Bounds on the pair-binding energy of a 10-site piece of the triangular lattice in the attractive Hubbard model

The sites, with one orbital each, lie on a triangular grid:

 1   2   3   4
       5   6   7
         8   9  10

The 17 nearest-neighbour bonds are 1–2–3–4, 5–6–7, 8–9–10, 2–5, 3–5, 3–6, 4–6, 4–7, 5–8, 6–8, 6–9, 7–9 and 7–10. The Hamiltonian is H = −t Σ hᵢⱼ + U Σ nᵢ↑nᵢ↓, where hᵢⱼ = Σσ (c†ᵢσ cⱼσ + h.c.) hops along a bond. Here t = −1 and U = −3, so energies are in units of |t|.

E(N) is the lowest energy of this finite lattice model with N electrons and any spin. We bound Δ = E(6) + E(4) − 2E(5).

Bounds are rounded outwards (lower ones down, upper ones up). Differences and percentages come from the printed numbers.

The one-electron levels are −2.066, −2, −1.385, −1.211, −1, −0.169, 0.833, 1, 2.094 and 3.904, so five free electrons leave an open shell, with one in the orbital at −1.385. Site by site, the frontier orbital is (0.34, −0.48, 0.16, −0.39, 0.16, 0.49, −0.11, −0.39, −0.11, 0.15) at −1.385.

energy | N = 4 | N = 5 | N = 6 | second difference
free electrons | −8.132 | −9.517 | −10.902 | 0.000
least interaction energy | −6 | −6 | −9 | −3
best determinant found (upper bounds) | −10.026 | −12.041 | −14.677 | −0.621
Lanczos vector (upper bounds) | −10.741 | −12.621 | −15.574 | −1.073

The Lanczos vectors have spins 0, 1/2 and 0. To prove Δ < 0, a lower bound on E(5) must exceed the mean of its neighbours' upper bounds, −13.1575. For each N we minimize ⟨H⟩ over moments for which ⟨A†B⟩ is a positive semidefinite matrix and ⟨A†(Σnᵢ − N)⟩ = 0, averaging over the symmetry (3↔5, 4↔8, 7↔9), and verify the dual solution in interval arithmetic. For N = 5 every multiplet has a member with total Sᶻ = ½, so that is fixed too. Rung 0 draws A and B from 1, cᵢσ, nᵢ, nᵢ↑nᵢ↓, cᵢ↑cᵢ↓ and the spins Sᵢ, and each later rung adds a family, all together with adjoints, spin-rotated images and i ↔ j.

rung | added | most moments | seconds | E(4) ≥ | E(5) ≥ | E(6) ≥ | Δ ≥ | Δ ≤
0 | – | 363 | 0.2 | −14.132 | −15.517 | −19.902 | −8.792 | 4.719
1 | nᵢ↓cᵢ↑ on the 10 sites | 519 | 0.4 | −11.325 | −13.608 | −16.426 | −2.509 | 0.901
2 | c†ⱼ↓cᵢ↑cᵢ↓ on the 17 bonds | 1536 | 4.1 | −11.240 | −13.457 | −16.316 | −2.314 | 0.599
3 | nᵢcⱼ↑ on the 17 bonds | 3165 | 20 | −10.853 | −12.947 | −15.828 | −1.439 | −0.421
4 | c†ᵢσ cⱼσ′ and cᵢσ cⱼσ′ on the 17 bonds | 4472 | 43 | −10.849 | −12.936 | −15.823 | −1.430 | −0.443

Rung 3 is the first to prove Δ < 0, so no chemical potential makes N = 5 the ground state. Moving one electron between two separate copies that hold 5 each lowers their total energy by 0.443 to 1.430. The last brackets on the three energies are 0.108, 0.315 and 0.249 wide, which makes that on Δ 0.987 wide, or 92% of the trial states' |Δ|.

Rung 2 gives these bounds when it is told less about the sector. With only the mean number fixed, it admits an equal mixture of 4 and 6 electrons, so no list of operators could prove Δ < 0.

rung 2 with | E(4) ≥ | E(5) ≥ | E(6) ≥ | Δ ≥ | Δ ≤
no condition on Sᶻ | −11.240 | −13.827 | −16.316 | −2.314 | 1.339
only ⟨Σnᵢ⟩ = N | −11.241 | −13.828 | −16.317 | −2.316 | 1.341

These are some of the last rung's uncertified moments, with the symmetry-averaged trial states' in brackets.

moment | N = 4 | N = 5 | N = 6
⟨n₁⟩ | 0.029 (0.019) | 0.079 (0.063) | 0.096 (0.094)
⟨n₂⟩ | 0.213 (0.171) | 0.404 (0.308) | 0.527 (0.539)
⟨n₃⟩ | 0.530 (0.529) | 0.629 (0.620) | 0.722 (0.704)
⟨n₄⟩ | 0.346 (0.338) | 0.497 (0.561) | 0.662 (0.708)
⟨n₆⟩ | 1.042 (1.092) | 1.112 (1.307) | 1.206 (1.295)
⟨n₇⟩ | 0.442 (0.453) | 0.520 (0.442) | 0.626 (0.559)
⟨n₁₀⟩ | 0.080 (0.077) | 0.113 (0.075) | 0.152 (0.130)
Σ⟨nᵢ↑nᵢ↓⟩ | 1.287 (1.257) | 1.476 (1.347) | 2.049 (2.003)

Around other electron numbers, rung 2 gives:

N | E(N) ≥ | E(N) ≤ | Δ ≥ | trial Δ | Δ ≤
2 | −5.764 | −5.462 | – | – | –
3 | −8.120 | −7.548 | −1.908 | −1.107 | 0.037
4 | −11.240 | −10.741 | −0.095 | 1.313 | 2.311
5 | −13.457 | −12.621 | −2.314 | −1.073 | 0.599
6 | −16.316 | −15.574 | −0.679 | 1.256 | 2.740
7 | −18.370 | −17.271 | −2.793 | −1.177 | 1.021
8 | −21.019 | −20.145 | −0.819 | 1.210 | 2.958
9 | −22.739 | −21.809 | – | – | –